Choosing N-representability conditions beyond P, Q and G: 6 electrons in 6 orbitals of oxazole with its C2–H7 bond stretched to 1.65 Å

Oxazole (C₃H₃NO, SMILES c1cocn1, with its heavy atoms numbered from the left), with its C2–H7 bond stretched from 1.07 to 1.65 Å. Bond lengths in Å: C1–C2 1.36; C4–N 1.29. We keep 6 electrons in 6 localized RHF/6-31G orbitals, and freeze the other 30. Filled in the mean field: 1 = σ(C2–H7), 2 = π(C4–N), 3 = π(C1–C2). Empty: 4 = σ*(C2–H7), 5 = π*(C4–N), 6 = π*(C1–C2).

H = Σ h_pq E_pq + ½ Σ (pq|rs)(E_pq E_rs − δ_qr E_ps), where E_pq = a_p†a_q + b_p†b_q, and a and b annihilate up and down electrons. Our bounds are for this finite model, defined by these rounded integrals, with h_pq = h_qp, (pq|rs) = (qp|rs) = (rs|pq) and all others zero. Repulsion integrals under 5 were replaced by their mean field. All energies are in millihartree.
h11 = −2094, h22 = −1857, h33 = −2020, h44 = −1690, h55 = −1473, h66 = −1719, h14 = −264, h23 = −70, h25 = 82, h26 = −54, h35 = −62, h36 = 114, h56 = 48
(11|11) = 547, (11|22) = 177, (11|33) = 325, (11|44) = 538, (11|55) = 188, (11|66) = 339, (22|22) = 484, (22|33) = 275, (22|44) = 178, (22|55) = 468, (22|66) = 287, (33|33) = 439, (33|44) = 318, (33|55) = 273, (33|66) = 443, (44|44) = 573, (44|55) = 189, (44|66) = 334, (55|55) = 491, (55|66) = 287, (66|66) = 467
(13|13) = 17, (14|14) = 166, (16|16) = 22, (23|23) = 18, (25|25) = 134, (26|26) = 27, (34|34) = 11, (35|35) = 23, (36|36) = 126, (46|46) = 17, (56|56) = 28
(11|14) = 28, (11|23) = −17, (11|26) = 35, (11|35) = 36, (11|36) = −93, (11|56) = −28, (22|14) = 34, (22|23) = 9, (22|25) = −48, (22|26) = −56, (22|35) = −43, (22|36) = 27, (22|56) = 37, (33|14) = 90, (33|23) = 14, (33|25) = −14, (33|26) = 39, (33|35) = 43, (44|14) = −8, (44|23) = −16, (44|26) = 33, (44|35) = 34, (44|36) = −92, (44|56) = −28, (55|14) = 38, (55|23) = −5, (55|25) = −5, (55|26) = −52, (55|35) = −49, (55|36) = 13, (55|56) = 18, (66|14) = 101, (66|23) = 15, (66|25) = −26, (66|26) = 39, (66|35) = 43
(12|16) = 5, (13|16) = −18, (13|34) = 13, (13|46) = −15, (14|23) = −7, (14|26) = 13, (14|35) = 14, (14|36) = −43, (14|56) = −12, (16|34) = −14, (16|46) = 18, (23|25) = −33, (23|35) = 6, (23|36) = 33, (23|56) = 17, (25|26) = 18, (25|35) = −11, (25|36) = −10, (25|56) = −42, (26|35) = 20, (26|56) = −11, (34|46) = −13, (36|56) = 37

How cheaply can we bound the energy E of the lowest singlet to within 1? The variational 2-RDM (two-electron reduced density matrix) lower bound, or bootstrap, is a semidefinite program. Its unknowns are the one- and two-body moments (expectation values), and it minimizes ⟨H⟩ under conditions that the true state meets. The moments that it finds, the minimizer, need not be those of any state. They can be taken real, and averaged over spin rotations and the changes of orbitals' signs that leave H unchanged. We start with the sum rules ⟨N⟩ = 6, ⟨E_pq N⟩ = 6⟨E_pq⟩ and ⟨S²⟩ = 0, and with ⟨O†O⟩ ≥ 0 for every O that removes two electrons (the P condition), adds two (Q) or moves one (G). At each step we try further conditions, going on to larger ones, up to a limit, if none gains much. We shortlist them by their results, and from that list keep the cheapest that meets the target, or else the cheapest that gains at least two thirds as much as the best.

For orbital 1, say, α1 = a1†a1, β1 = b1†b1, α1′ = 1 − α1, n1 = E11, m1 = 2 − n1, S1 is its spin, and z1 and s1 project on zero and single occupation. A configuration lists the number of electrons in each orbital. The upper bound comes from a trial state, here the lowest singlet eigenvector, at −7523.09. Its main configurations, with their weights rounded down, are 222000 89.2%, 022200 3.2%, 220002 2.7%, 202020 2.6%, 121101 0.54%, 211011 0.52%. Numbers are computed in floating point unless they are called proved. Proved bounds are rounded outwards. Unproved energies and gains can be off by 1 in their last digit, as we round them so that they add up. Working uses the printed numbers, an expectation value given without working uses the unrounded moments, and a 0 may be a small number rounded.

Step 1. P, Q and G give −7529.61, which leaves a gap of 6.52. We show a few of the moments, rounded, in units of 10⁻⁴. We mostly pick ones that differ a lot from the trial state's, or that a test below depends on.
moment | meaning | trial state | minimizer
m1m2 | holes in σ(C2–H7) times holes in π(C4–N) | 57 | 309
m1m3 | holes in σ(C2–H7) times holes in π(C1–C2) | 124 | 298
m1n4 | holes in σ(C2–H7) times electrons in σ*(C2–H7) | 1479 | 1599
m1n6 | holes in σ(C2–H7) times electrons in π*(C1–C2) | 127 | 338
n5n6 | electrons in π*(C4–N) times electrons in π*(C1–C2) | 110 | 424
E63² | a pair from π(C1–C2) to π*(C1–C2) | −3394 | −3640
E13E64 | electrons from π(C1–C2) to σ(C2–H7) and from σ*(C2–H7) to π*(C1–C2) | 539 | 705
Against the trial state, the minimizer changes the terms of H that move no electrons by +7.5. Among the others, it saves most on moving a pair from π(C1–C2) to π*(C1–C2) (−3.1), then two electrons from σ(C2–H7) and π(C1–C2) to σ*(C2–H7) and π*(C1–C2) (−2.4), then a pair from π(C4–N) to π*(C4–N) (−2.1).
With K = n4 + n5 + n6 electrons excited, ⟨K(K − 1)⟩/⟨K⟩ would be 1 for double excitations alone. It is 1.14 in the trial state and 1.73 in the minimizer, whose excitations come in larger bunches.

Erdahl's T1 condition is ⟨O†O + OO†⟩ ≥ 0 for any sum O of products of three annihilators. The three-body terms cancel. T2 is like T1, but for products of a creator followed by two annihilators. The negative eigenvalues of the whole T1 matrix, over spin orbitals, add up to −2199 in those units, with most weight on products of the orbitals 146 (11%), 136 (10%), 235 (9%) and 236 (8%). Those of T2 add up to −10418, led by 3†14 (4%), 6†36 (4%), 4†36 (4%) and 6†25 (3%).

To find the numbered tests, we scan thousands of simple inequalities at the minimizer, and pick a few that it breaks, favouring short ones with a large estimated gain. For contrast, we sometimes add one that it meets.

(1) This tests the amplitude for moving two electrons from π(C1–C2) and σ*(C2–H7) to σ(C2–H7) and π*(C1–C2) with the T1 operators u = a1a4b6, v = a1b4a6 and w = a3a4b4, writing (u,v) for ⟨u†v + vu†⟩.
(u,u) = ⟨α1α4β6 + α1′α4′β6′⟩ = ⟨α1′ − α1′α4 − α1′β6 + α4β6⟩ = 408 − 407 − 90 + 82 = −7, which is already impossible
(v,v) = ⟨α1β4α6 + α1′β4′α6′⟩ = ⟨α1′ − α1′β4 − α1′α6 + β4α6⟩ = 408 − 393 − 78 + 82 = 19
(w,w) = ⟨α3α4β4 + α3′α4′β4′⟩ = ⟨α3′ − α3′α4 − α3′β4 + α4β4⟩ = 424 − 54 − 67 + 386 = 689
(u,v) = ⟨−a4†b6†b4a6⟩ = −21
(u,w) = ⟨a1†b6†b4a3⟩ = 164
(v,w) = ⟨−a1†a6†a4a3⟩ = −188
For O = 3u − v − w, (O,O) = 9(−7) + 19 + 689 − 6(−21) − 6(164) + 2(−188) = −589, which is impossible. The trial state gives 67.

(2) X = α3′ + α4 + β4 − α1′ − β1′ takes integer values, so X(X − 1) ≥ 0.
⟨½X(X − 1)⟩ = ⟨α1′ + β1′ + α1′β1′ − α1′α3′ − β1′α3′ − α1′α4 − β1′α4 − α1′β4 − β1′β4 + α3′α4 + α3′β4 + α4β4⟩ = 408 + 408 + 393 − 64 − 85 − 407 − 393 − 393 − 407 + 54 + 67 + 386 = −33, which is impossible. The trial state gives 6.1. Mixing in 33/39.1 ≈ 84% of the trial state would repair it, so alone it can close at most that much of the gap.

(3) Let T = S1 + S2 + S3, the spin of σ(C2–H7), π(C4–N) and π(C1–C2), and X = s3 − s1 − s2. If just 3 is singly occupied, X = 1 and a spin is left over, so T² ≥ ¾. Otherwise X ≤ 0. So T² ≥ ¾X.
⟨T² − ¾X⟩ = ⟨(3/2) s1 + (3/2) s2 + 2 S1·S2 + 2 S1·S3 + 2 S2·S3⟩ = (3/2)(32) + (3/2)(54) + 2(−6) + 2(−31) + 2(−20) = 15, so it holds. The trial state gives 94.

T2′ extends T2 by letting each of its two squares add its own single annihilators, on any of the same orbitals, to O. Braces limit O to some orbitals. Three sets in braces give the orbitals for each of O's three factors. Doublet or quartet limits O to that spin. We can ask that a few orbitals have a positive reduced density matrix, with only the electron numbers and spins that the other orbitals can complete. Its higher moments are new unknowns, shared with any other condition on those orbitals.
A condition's cost is its number of Lagrange multipliers: one for an equation or inequality, and r(r + 1)/2 for each spin block with r rows, which makes 2034 for P, Q and G. Its least eigenvalue is that of its matrix at the current minimizer, in the moments' units, with a row for each distinct product of operators. Its gain is the rise in the bound when we add it and solve again. A density matrix has a row for each allowed state. Higher moments are chosen to make the least eigenvalue as large as possible, even where kept conditions share them.
To search for good orbitals for a type of condition, we estimate the gains of many choices, solve with up to three of the most promising, and list the best. Other candidates may just take the orbitals of a numbered test. In all we solve with 16 conditions, and list 9.
condition | cost | least eigenvalue | gain
(2) alone | 1 | – | 0.09
T1 on {4}{1,3}{4,6} | 24 | −59 | 1.06
(3) for every choice of orbitals | 60 | – | 0.00
quartet T2 on {1,3,5,6}†{1,6}{4,6} | 78 | −43 | 1.14
density matrix of {2,5,6} | 105 | −4.9 | 1.10
density matrix of {1,3,4} | 105 | −3.1 | 0.53
T2′ on {5,6}†{3}{5,6} | 115 | −35 | 0.24
T1 on {2,3}{5,6}{2,3,5} | 115 | −69 | 2.01
T1 on {2,3,5,6} | 220 | −75 | 2.62
We keep T1 on {2,3}{5,6}{2,3,5}, and the gap falls to 4.51.

Step 2.
moment | meaning | trial state | minimizer
z1 | σ(C2–H7) empty | 354 | 394
m1m2 | holes in σ(C2–H7) times holes in π(C4–N) | 57 | 256
m1n6 | holes in σ(C2–H7) times electrons in π*(C1–C2) | 127 | 318
S1·S6 | spin correlation of σ(C2–H7) and π*(C1–C2) | 6 | 29
E61E43 | electrons from σ(C2–H7) to π*(C1–C2) and from π(C1–C2) to σ*(C2–H7) | 591 | 809
⟨K(K − 1)⟩/⟨K⟩ is 1.56, against 1.14 in the trial state.

The negative eigenvalues of T1 add up to −1269, led by 136 (12%), 146 (12%), 134 (11%) and 346 (9%). Those of T2 add up to −6877, led by 4†14 (4%), 1†14 (4%), 3†14 (4%) and 6†14 (4%).

(4) The spin of π*(C1–C2) can couple to σ(C2–H7) only while that holds one electron, and S1·S6 is −¾ in a singlet and ¼ in a triplet. So S1·S6 ≤ ¼ s1.
⟨¼ s1 − S1·S6⟩ = ¼(34) − 29 = −20.5, which is impossible. The trial state gives 10.9. So alone it can close at most 20.5/31.4 ≈ 65% of the gap.

(5) This tests the amplitude for moving two electrons from π(C1–C2) and σ*(C2–H7) to σ(C2–H7) and π*(C1–C2) with the T1 operators u = a1a4b6 and v = a3a4b4.
(u,u) = ⟨α1α4β6 + α1′α4′β6′⟩ = ⟨α1′ − α1′α4 − α1′β6 + α4β6⟩ = 411 − 410 − 89 + 87 = −1, which is already impossible
(v,v) = ⟨α3α4β4 + α3′α4′β4′⟩ = ⟨α3′ − α3′α4 − α3′β4 + α4β4⟩ = 415 − 70 − 81 + 395 = 659
(u,v) = ⟨a1†b6†b4a3⟩ = 161
For O = 4u − v, (O,O) = 16(−1) + 659 − 8(161) = −645, which is impossible. The trial state gives 71.

(6) The spin of σ(C2–H7) can't pair fully with π(C4–N), π(C1–C2) and σ*(C2–H7) at once. They have spin j ≤ 3/2, and its product with a spin ½ is at least −(j + 1)/2. So S1·(S2 + S3 + S4) ≥ −(5/4) s1.
⟨(5/4) s1 + S1·S2 + S1·S3 + S1·S4⟩ = (5/4)(34) + (−24) + (−24) + (−21) = −26.5, which is impossible. The trial state gives 27.1. So alone it can close at most 26.5/53.6 ≈ 49% of the gap.

We solve with 18 conditions, and list 11.
condition | cost | least eigenvalue | gain
(4) alone | 1 | – | 0.16
(6) alone | 1 | – | 0.13
(5) with any coefficients | 3 | −38 | 1.05
(4) for every choice of orbitals | 30 | – | 0.22
T1 on {1,4,6} | 37 | −24 | 0.30
T1 on {1,3}{1,4}{4,6} | 88 | −63 | 1.71
density matrix of {1,4,6} | 105 | −2.7 | 0.58
T1 on {2,3,5,6} | 220 | −25 | 0.61
T1 on {1,3,4,6} | 220 | −64 | 2.13
quartet T2 on {1,3,4,5,6}†{1,4,6}{3,4,6} | 465 | −58 | 1.65
T2′ on {1,3,6}†{1,4}{1,6} | 480 | −91 | 1.58
We keep T1 on {1,3}{1,4}{4,6}, and the gap falls to 2.80.

Step 3.
moment | meaning | trial state | minimizer
m1m2 | holes in σ(C2–H7) times holes in π(C4–N) | 57 | 356
m1n4 | holes in σ(C2–H7) times electrons in σ*(C2–H7) | 1479 | 1540
m1n5 | holes in σ(C2–H7) times electrons in π*(C4–N) | 60 | 363
E64² | a pair from σ*(C2–H7) to π*(C1–C2) | 68 | 181
E41E63 | electrons from σ(C2–H7) to σ*(C2–H7) and from π(C1–C2) to π*(C1–C2) | 900 | 1109
⟨K(K − 1)⟩/⟨K⟩ is 1.57, against 1.14 in the trial state.

The negative eigenvalues of T1 add up to −1279, led by 136 (9%), 146 (8%), 245 (7%) and 125 (7%). Those of T2 add up to −5833, led by 4†14 (4%), 3†14 (4%), 6†14 (3%) and 1†14 (3%).

(7) This tests the amplitude for moving a pair from σ*(C2–H7) to π*(C1–C2) with the T1 operators u = a1a4b4 and v = a1a6b6.
(u,u) = ⟨α1α4β4 + α1′α4′β4′⟩ = ⟨α1′ − α1′α4 − α1′β4 + α4β4⟩ = 405 − 391 − 379 + 367 = 2
(v,v) = ⟨α1α6β6 + α1′α6′β6′⟩ = ⟨α1′ − α1′α6 − α1′β6 + α6β6⟩ = 405 − 51 − 59 + 324 = 619
(u,v) = ⟨a6†b6†b4a4⟩ = 91
For O = 10u − v, (O,O) = 100(2) + 619 − 20(91) = −1001, which is impossible. The trial state gives 153.

We solve with 26 conditions, and list 11.
condition | cost | least eigenvalue | gain
T1 on {1}{4,6}{4,6} | 11 | −12 | 0.17
T1 on {1,4,6} | 37 | −12 | 0.27
density matrix of {2,3,5} | 105 | −1.4 | 0.37
T2′ on {1,3}†{4}{1,3} | 115 | −13 | 0.14
T1 on {1,6}{4,6}{1,3,4} | 130 | −27 | 0.32
T1 on {1,3,4,6} | 220 | −35 | 0.42
quartet T2 on {1,2,3,5,6}†{1,4,6}{2,4,6} | 465 | −20 | 0.46
T1 on {2,3,4}{1,2,4,6}{1,3,4,6} | 796 | −38 | 0.72
density matrix of {2,3,5,6} | 860 | −0.98 | 1.27
T1 on {1,2,3,5,6} | 875 | −26 | 1.10
T2 on {1,2,3,4,6}†{1,3}{4,6} | 1030 | −32 | 0.36
We keep the density matrix of {2,3,5,6}, and the gap falls to 1.53.

Step 4.
moment | meaning | trial state | minimizer
m1m2 | holes in σ(C2–H7) times holes in π(C4–N) | 57 | 298
m1n4 | holes in σ(C2–H7) times electrons in σ*(C2–H7) | 1479 | 1519
m2n4 | holes in π(C4–N) times electrons in σ*(C2–H7) | 56 | 298
E31² | a pair from σ(C2–H7) to π(C1–C2) | 67 | 200
E41E63 | electrons from σ(C2–H7) to σ*(C2–H7) and from π(C1–C2) to π*(C1–C2) | 900 | 997
Against the trial state, the minimizer changes the terms of H that move no electrons by +2.19. Among the others, it saves most on moving two electrons from σ(C2–H7) and π(C1–C2) to σ*(C2–H7) and π*(C1–C2) (−0.89), then a pair from σ(C2–H7) to π*(C1–C2) (−0.83), then two electrons from σ(C2–H7) and π(C4–N) to σ*(C2–H7) and π*(C1–C2) (−0.40).
⟨K(K − 1)⟩/⟨K⟩ is 1.43, against 1.14 in the trial state.

The negative eigenvalues of T1 add up to −848, led by 134 (10%), 146 (10%), 136 (9%) and 245 (6%). Those of T2 add up to −3653, led by 6†14 (6%), 3†14 (6%), 4†14 (5%) and 4†36 (5%).

(8) This tests the amplitude for moving a pair from σ(C2–H7) to π(C1–C2) with the T1 operators u = a1b1a4 and v = a3b3a4.
(u,u) = ⟨α1β1α4 + α1′β1′α4′⟩ = ⟨α4 + α1′β1′ − α1′α4 − β1′α4⟩ = 395 + 366 − 384 − 375 = 2
(v,v) = ⟨α3β3α4 + α3′β3′α4′⟩ = ⟨α4 + α3′β3′ − α3′α4 − β3′α4⟩ = 395 + 325 − 46 − 53 = 621
(u,v) = ⟨a3†b3†b1a1⟩ = 100
For O = 9u − v, (O,O) = 81(2) + 621 − 18(100) = −1017, which is impossible. The trial state gives 198. So alone it can close at most 1017/1215 ≈ 84% of the gap.

We solve with 12 conditions, and list 7.
condition | cost | least eigenvalue | gain
(8) alone | 1 | – | 0.19
T1 on {1,3,4,6} | 220 | −32 | 0.47
quartet T2 on {1,3,4,6} | 300 | −31 | 0.40
T2′ on {1,3}†{1,3}{4,6} | 336 | −25 | 0.26
density matrix of {1,3,4,6} | 860 | −1.6 | 0.81
T1 on {1,2,3,5,6} | 875 | −14 | 0.35
T1 on {1,2,3,4,6} | 875 | −35 | 0.59
We keep the density matrix of {1,3,4,6}, and the gap falls to 0.72.

These four additions cost 1923, and meet the target. Leaving out each addition in turn would lose 0.00, 0.00, 1.21 and 0.81. So T1 on {2,3}{5,6}{2,3,5}, the costliest that the target can spare, could now be dropped, which would save 115 and leave a gap of 0.72. For comparison, P, Q and G would leave 1.13 with all of T1 at a cost of 2695, or 0.19 with all of T2′ at a cost of 30201.

For the conditions that we kept, the Lagrange multipliers write H as a constant plus terms with nonnegative expectation values (a sum-of-squares certificate, too long to print). Rounding them and the trial state, checking in exact arithmetic and rounding the result outwards proves −7523.81 ≤ E ≤ −7523.08.
Evaluating the certificate in the trial state shows where the remaining gap is, rounded so as to add up: 0.01 in P, 0.02 in Q, 0.60 in G, 0.04 in the density matrix of {2,3,5,6} and 0.05 in the density matrix of {1,3,4,6}. The other conditions have under 0.01 each.